Covering a molecule with small reduced density matrices: 8 electrons in 7 orbitals of the triplet [CH]C(C)(C)F

The triplet C₄H₇F (SMILES [CH]C(C)(C)F, with its heavy atoms numbered from the left). Bond lengths in Å: C2–C3 1.53; C3–H9 1.09. We keep 8 electrons in 7 localized ROHF/6-31G orbitals of the triplet, and freeze the other 32. Filled in the mean field: 1 = σ(C2–C3), 2 = σ(C3–H9), 3 = p(F). Half filled: 4 = sp(C1), 5 = p(C1). Empty: 6 = σ*(C2–C3), 7 = σ*(C3–H9).

H = Σ h_pq E_pq + ½ Σ (pq|rs)(E_pq E_rs − δ_qr E_ps), where E_pq = a_p†a_q + b_p†b_q, and a and b annihilate up and down electrons. Our bounds are for this finite model, defined by these rounded integrals, with h_pq = h_qp, (pq|rs) = (qp|rs) = (rs|pq) and all others zero. Repulsion integrals under 8 were replaced by their mean field. All energies are in millihartree.
h11 = −3334, h22 = −2905, h33 = −2876, h44 = −2316, h55 = −2279, h66 = −2412, h77 = −2036, h12 = −132, h13 = −37, h14 = 32, h16 = −9, h17 = −27, h23 = 9, h24 = 10, h25 = 10, h26 = 99, h27 = −242, h34 = 6, h35 = 16, h36 = −11, h37 = −16, h46 = −34, h47 = 1, h67 = 36
(11|11) = 687, (11|22) = 402, (11|33) = 286, (11|44) = 273, (11|55) = 268, (11|66) = 627, (11|77) = 407, (22|22) = 679, (22|33) = 179, (22|44) = 209, (22|55) = 196, (22|66) = 413, (22|77) = 632, (33|33) = 886, (33|44) = 213, (33|55) = 240, (33|66) = 287, (33|77) = 185, (44|44) = 598, (44|55) = 501, (44|66) = 268, (44|77) = 204, (55|55) = 553, (55|66) = 265, (55|77) = 192, (66|66) = 620, (66|77) = 419, (77|77) = 636
(12|12) = 17, (16|16) = 154, (17|17) = 18, (26|26) = 21, (27|27) = 157, (45|45) = 40, (67|67) = 21
(11|12) = 14, (11|14) = −38, (11|16) = 19, (11|26) = −32, (11|27) = 92, (11|36) = 10, (11|46) = 14, (11|67) = −8, (22|12) = 23, (22|14) = −21, (22|16) = −91, (22|17) = 25, (22|24) = −11, (22|25) = −14, (22|26) = −8, (22|36) = 9, (22|46) = 17, (22|67) = −12, (33|12) = −8, (33|16) = 44, (33|17) = −11, (33|26) = −8, (33|27) = 27, (33|34) = −28, (33|35) = −39, (33|36) = −26, (33|37) = 16, (44|12) = 8, (44|14) = 26, (44|16) = 30, (44|26) = −11, (44|27) = 10, (44|34) = 13, (44|35) = 11, (44|46) = −30, (55|14) = 21, (55|16) = 38, (55|26) = −10, (55|27) = 10, (55|34) = 8, (55|35) = 12, (55|46) = −20, (66|12) = 9, (66|14) = −32, (66|16) = 14, (66|26) = −23, (66|27) = 99, (66|36) = 10, (66|46) = 16, (77|12) = 15, (77|14) = −23, (77|16) = −97, (77|17) = 17, (77|24) = −9, (77|25) = −13, (77|27) = −14, (77|36) = 9, (77|46) = 18
(12|16) = −10, (12|17) = 15, (12|26) = −16, (12|67) = −15, (14|16) = 9, (14|27) = −10, (16|27) = −39, (16|46) = −14, (17|26) = −14, (17|67) = −18, (26|67) = 18, (27|46) = 8

We want to raise a lower bound on the energy E of the lowest triplet by treating small clusters of orbitals exactly. Which clusters should they be, and how much does it matter that they agree where they overlap? The variational 2-RDM (two-electron reduced density matrix) lower bound, or bootstrap, is a semidefinite program. Its unknowns are the one- and two-body moments (expectation values), and it minimizes ⟨H⟩ under conditions that the true state meets. The moments that it finds, the minimizer, need not be those of any state. They can be taken real, and averaged over spin rotations. For an open shell, averaging over rotations makes the program smaller but the bound weaker. We start with the sum rules ⟨N⟩ = 8, ⟨E_pq N⟩ = 8⟨E_pq⟩ and ⟨S²⟩ = 2, and with ⟨O†O⟩ ≥ 0 for every O that removes two electrons (the P condition), adds two (Q) or moves one (G). At each step we try several further conditions, and keep the cheapest that gains at least two thirds as much as the best.

For orbital 1, say, α1 = a1†a1, β1 = b1†b1, α1′ = 1 − α1, n1 = E11, m1 = 2 − n1, q1 = n1 − 1, S1 is its spin, and z1, s1 and d1 project on zero, single and double occupation. A configuration lists the number of electrons in each orbital. The upper bound comes from a truncated configuration-interaction (CI) trial state, here CI in the configurations 2221100, 2021102, 0221120, 1121111, 1220120, 2021120, 0021122, 1122101, 0222110, 1121120, 0221102 and 1121102, at −13909.982. Its main configurations, with their weights rounded down, are 2221100 98.3%, 2021102 0.79%, 0221120 0.70%, 1121111 0.10%. We build several such states with the help of full CI, which is affordable here, and pick one with a small error. Full CI also guides the search, by showing how much is left to gain. Numbers are computed in floating point unless they are called proved. Proved bounds are rounded outwards. Unproved energies and gains can be off by 1 in their last digit, as we round them so that they add up. Working uses the printed numbers, an expectation value given without working uses the unrounded moments, and a 0 may be a small number rounded.

Step 1. P, Q and G give −13911.542, which leaves a gap of 1.560. We show a few of the moments, rounded, in units of 10⁻⁴. We mostly pick ones that differ a lot from the trial state's, or that a test below depends on.
moment | meaning | trial state | minimizer
z1 | σ(C2–C3) empty | 72 | 80
S1·S4 | spin correlation of σ(C2–C3) and sp(C1) | 0 | −102
S4·S6 | spin correlation of sp(C1) and σ*(C2–C3) | 0 | −31
S4·S7 | spin correlation of sp(C1) and σ*(C3–H9) | 0 | 42
S5·S7 | spin correlation of p(C1) and σ*(C3–H9) | 0 | 44
E61² | a pair from σ(C2–C3) to σ*(C2–C3) | −1685 | −1756
E72² | a pair from σ(C3–H9) to σ*(C3–H9) | −1786 | −1845
Against the trial state, the minimizer changes the terms of H that move no electrons by +2.05. Among the others, it saves most on moving a pair from σ(C2–C3) to σ*(C2–C3) (−1.09), then a pair from σ(C3–H9) to σ*(C3–H9) (−0.91), then an electron from σ(C2–C3) to sp(C1) (−0.34).

Erdahl's T1 condition is ⟨O†O + OO†⟩ ≥ 0 for any sum O of products of three annihilators. The three-body terms cancel. T2 is like T1, but for products of a creator followed by two annihilators. The negative eigenvalues of the whole T1 matrix, over spin orbitals, add up to −725 in those units, with most weight on products of the orbitals 146 (29%), 247 (15%), 257 (13%) and 156 (7%). Those of T2 add up to −2601, led by 1†14 (10%), 4†16 (8%), 7†47 (4%) and 7†57 (4%).

To find the numbered tests, we scan thousands of simple inequalities at the minimizer, and pick a few that it breaks, favouring short ones with a large estimated gain.

(1) Let T = S1 + S4 + S6, the spin of σ(C2–C3), sp(C1) and σ*(C2–C3), and X = s4 − s1 − s6. If just 4 is singly occupied, X = 1 and a spin is left over, so T² ≥ ¾. Otherwise X ≤ 0. So T² ≥ ¾X.
⟨T² − ¾X⟩ = ⟨(3/2) s1 + (3/2) s6 + 2 S1·S4 + 2 S1·S6 + 2 S4·S6⟩ = (3/2)(9) + (3/2)(5) + 2(−102) + 2(−3) + 2(−31) = −251, which is impossible. The trial state gives 27.2.

(2) The spin of σ(C2–C3) can't pair fully with σ(C3–H9) and sp(C1) at once. They have spin j ≤ 1, and its product with a spin ½ is at least −(j + 1)/2. So S1·(S2 + S4) ≥ −s1.
⟨s1 + S1·S2 + S1·S4⟩ = 9 + (−5) + (−102) = −98, which is impossible. The trial state gives 6.1.

We can ask that a few orbitals have a positive reduced density matrix, with only the electron numbers and spins that the other orbitals can complete. Its higher moments are new unknowns, shared with any other condition on those orbitals.
A condition's cost is its number of Lagrange multipliers: one for an equation or inequality, and r(r + 1)/2 for each spin block with r rows, which makes 3724 for P, Q and G. Its least eigenvalue is that of its matrix at the current minimizer, in the moments' units, with a row for each distinct product of operators. Its gain is the rise in the bound when we add it and solve again. A density matrix has a row for each allowed state. Higher moments are chosen to make the least eigenvalue as large as possible, even where kept conditions share them.
We rank the small sets of orbitals by an estimate of their gain, and try the leading ones and a few others. Once we have kept two sets of four orbitals, we rank only sets of three, and try a set of four only if a test points to it or it was a runner-up in the last step.
condition | cost | least eigenvalue | gain
density matrix of {1,2,4} | 104 | −4.0 | 0.077
density matrix of {1,2,7} | 104 | −0.41 | 0.262
density matrix of {1,4,6} | 104 | −4.0 | 0.166
density matrix of {1,4,7} | 104 | −5.1 | 0.087
density matrix of {1,2,4,6} | 878 | −1.0 | 0.718
density matrix of {1,2,6,7} | 878 | −0.33 | 1.031
We keep the density matrix of {1,2,6,7}, and the gap falls to 0.529.

T2′ extends T2 by letting each of its two squares add its own single annihilators, on any of the same orbitals, to O. Braces limit O to some orbitals. Doublet or quartet limits O to that spin. An independent density matrix keeps its higher moments to itself, which matters only if it has two or more orbitals in common with another. Three-positivity is ⟨O†O⟩ ≥ 0 for every O with terms of degree one and three, with the three-body moments as new unknowns.
How much of that density matrix was needed? Each of these follows from it, and is tried in its place.
condition | cost | least eigenvalue | gain | part of its gain
T1 on {1,2,6,7} | 220 | −9.1 | 0.727 | 71%
quartet T2 on {1,2,6,7} | 300 | −9.3 | 0.734 | 71%
density matrices of {1,2,6}, {1,2,7}, {1,6,7} and {2,6,7} | 416 | −0.52 | 0.574 | 56%
independent density matrices of {1,2,6}, {1,2,7}, {1,6,7} and {2,6,7} | 416 | – | 0.496 | 48%
T2′ on {1,2,6,7} | 2928 | −21 | 0.973 | 94%
T1 on {1,2,6,7} plus T2′ on {1,2,6,7} | 3148 | – | 0.973 | 94%
three-positivity on {1,2,6,7} | 5732 | −16 | 1.007 | 98%

Step 2.
moment | meaning | trial state | minimizer
d7 | σ*(C3–H9) doubly occupied | 81 | 83
S1·S4 | spin correlation of σ(C2–C3) and sp(C1) | 0 | −107
S2·S4 | spin correlation of σ(C3–H9) and sp(C1) | 0 | 38
S4·S7 | spin correlation of sp(C1) and σ*(C3–H9) | 0 | 43
E41 | an electron from σ(C2–C3) to sp(C1) | 8 | 30

(3) An odd number of electrons in σ(C3–H9), sp(C1) and σ*(C3–H9) leaves a net spin. With Y = m2 + q4 − n7 and T = S2 − S4 + S7, Y + 2Tz is odd, so its square is at least 1, and averaging over rotations gives 3Y² + 4T² ≥ 3.
⟨Y²⟩ = ⟨1 + m2 + n7 + 2 z2 − s4 + 2 d7 + 2 m2q4 − 2 m2n7 − 2 q4n7⟩ = 10000 + 181 + 180 + 2(84) − 9990 + 2(83) + 2(2) − 2(344) − 2(0) = 21
⟨T²⟩ = ⟨¾ s2 + ¾ s4 + ¾ s7 − 2 S2·S4 + 2 S2·S7 − 2 S4·S7⟩ = ¾(14) + ¾(9990) + ¾(13) − 2(38) + 2(−6) − 2(43) ≈ 7339
⟨3Y² + 4T² − 3⟩ = 3(21) + 4(7339) − 30000 = −581, which is impossible. The trial state gives 48.

(4) The spin of sp(C1) can couple to σ*(C3–H9) only while that holds one electron, and S4·S7 is −¾ in a singlet and ¼ in a triplet. So S4·S7 ≤ ¼ s7.
⟨¼ s7 − S4·S7⟩ = ¼(13) − 43 ≈ −40, which is impossible. The trial state gives 2.7.

condition | cost | least eigenvalue | gain if independent | gain
density matrix of {4,7} | 15 | −20 | – | 0.038
density matrix of {1,4,6} | 104 | −4.1 | 0.152 | 0.168
density matrix of {1,4,7} | 104 | −5.0 | 0.075 | 0.075
density matrix of {2,4,7} | 104 | −5.1 | 0.088 | 0.089
density matrix of {3,6,7} | 104 | 0 | 0.000 | 0.000
density matrix of {1,2,4,6} | 878 | −1.2 | 0.200 | 0.223
density matrix of {1,2,4,7} | 878 | −1.4 | 0.136 | 0.146
density matrix of {2,4,5,7} | 878 | −1.5 | 0.136 | 0.141
We keep the density matrix of {1,4,6}, and the gap falls to 0.361.

Step 3. The unit is now 10⁻⁵.
moment | meaning | trial state | minimizer
z2 | σ(C3–H9) empty | 813 | 827
S2·S5 | spin correlation of σ(C3–H9) and p(C1) | 0 | −650
S5·S7 | spin correlation of p(C1) and σ*(C3–H9) | 0 | 370
E52 | an electron from σ(C3–H9) to p(C1) | 0 | 1167
E72E64 | electrons from σ(C3–H9) to σ*(C3–H9) and from sp(C1) to σ*(C2–C3) | 0 | −1244

The negative eigenvalues of T1 add up to −4319, led by 257 (30%), 247 (21%), 156 (13%) and 146 (5%). Those of T2 add up to −15054, led by 2†25 (11%), 5†27 (9%), 2†24 (6%) and 7†47 (6%).

(5) An odd number of electrons in p(C1) leaves a net spin. With Y = q5 and T = 2 S2 + S5, Y + 2Tz is odd, so 3Y² + 4T² ≥ 3.
⟨Y²⟩ = ⟨1 − s5⟩ = 100000 − 99967 = 33
⟨T²⟩ = ⟨3 s2 + ¾ s5 + 4 S2·S5⟩ = 3(141) + ¾(99967) + 4(−650) ≈ 72798
⟨3Y² + 4T² − 3⟩ = 3(33) + 4(72798) − 300000 = −8709, which is impossible. The trial state gives 1422.

condition | cost | least eigenvalue | gain if independent | gain
density matrix of {2,5} | 15 | −92 | – | 0.005
density matrix of {1,2,5} | 104 | −24 | 0.025 | 0.026
density matrix of {2,3,6} | 104 | 0 | 0.000 | 0.000
density matrix of {2,4,5} | 104 | −30 | – | 0.023
density matrix of {2,4,7} | 104 | −40 | 0.007 | 0.011
density matrix of {2,5,7} | 104 | −42 | 0.026 | 0.033
density matrix of {1,2,4,5} | 878 | −8.2 | 0.053 | 0.057
density matrix of {1,2,4,6} | 878 | −2.9 | 0.040 | 0.055
density matrix of {2,4,5,7} | 878 | −12 | 0.057 | 0.065
The last addition has cut the gain of the density matrix of {2,4,7} from 0.089 to 0.011. We keep the density matrix of {2,4,5,7}, and the gap falls to 0.296.

Step 4.
moment | meaning | trial state | minimizer
m1q4 | holes in σ(C2–C3) times excess electrons in sp(C1) | 6 | 10
S1·S4 | spin correlation of σ(C2–C3) and sp(C1) | 0 | −61
S5·S6 | spin correlation of p(C1) and σ*(C2–C3) | 1 | 101
E21q4 | an electron from σ(C2–C3) to σ(C3–H9), times excess electrons in sp(C1) | 0 | −136
E72E64 | electrons from σ(C3–H9) to σ*(C3–H9) and from sp(C1) to σ*(C2–C3) | 0 | −1219
Against the trial state, the minimizer changes the terms of H that move no electrons by +0.532. Among the others, it saves most on moving two electrons from σ(C3–H9) and sp(C1) to σ*(C2–C3) and σ*(C3–H9) (−0.195), then two electrons from σ(C2–C3) and σ(C3–H9) to sp(C1) and σ*(C3–H9) (−0.114), then a pair from σ(C2–C3) to σ*(C2–C3) (−0.107).

(6) This tests the amplitude for moving an electron from σ(C2–C3) to σ(C3–H9) with the T1 operators u = a1a4b4 and v = a2a4b4, writing (u,v) for ⟨u†v + vu†⟩.
(u,u) = ⟨α1α4β4 + α1′α4′β4′⟩ = ⟨½ + ½ q4 − ½ s4 − ½ m1q4⟩ = 50000 + ½(2) − ½(99966) − ½(10) = 13
(v,v) = ⟨α2α4β4 + α2′α4′β4′⟩ = ⟨½ + ½ q4 − ½ s4 − ½ m2q4⟩ = 50000 + ½(2) − ½(99966) − ½(5) = 15.5
(u,v) = ⟨−a2†a1 + a2†a1α4 + a2†a1β4⟩ = ⟨½ E21q4⟩ = ½(−136) = −68
For O = u + v, (O,O) = 13 + 15.5 + 2(−68) = −107.5, which is impossible. The trial state gives 15.9.

condition | cost | least eigenvalue | gain if independent | gain
density matrix of {1,2,4} | 104 | −3.7 | 0.015 | 0.017
density matrix of {1,2,5} | 104 | −4.1 | 0.016 | 0.016
density matrix of {1,4,5} | 104 | −19 | 0.001 | 0.001
density matrix of {3,5,6} | 104 | −9.1 | – | 0.000
We keep the density matrix of {1,2,4}, and the gap falls to 0.279.

In one more step we solve with 5 conditions, but the one that we would keep narrows the gap by under 1%. We stop without it.

These four additions cost 1964. Leaving out each addition in turn would lose 1.065, 0.075, 0.067 and 0.017. For comparison, P, Q and G would leave 0.541 with the density matrices of all triples at a cost of 3640, or 0.237 with all of T1 at a cost of 6958, or 0.144 with all of T2′ at a cost of 74781.

For the member of the multiplet with Sz = S, which S₊ annihilates, instead of the average over rotations, P, Q and G alone would cost 10675 and leave an energy gap of 1.207.

For the conditions that we kept, the Lagrange multipliers write H as a constant plus terms with nonnegative expectation values (a sum-of-squares certificate, too long to print). Rounding them and the trial state, checking in exact arithmetic and rounding the result outwards proves −13910.262 ≤ E ≤ −13909.982.
Evaluating the certificate in the trial state shows where the remaining gap is, rounded so as to add up: 0.011 in P, 0.009 in Q, 0.186 in G, 0.028 in the density matrix of {1,2,6,7}, 0.010 in the density matrix of {1,4,6}, 0.032 in the density matrix of {2,4,5,7} and 0.003 in the density matrix of {1,2,4}. Full CI gives −13910.114, so 0.132 of the gap is the trial state's own error.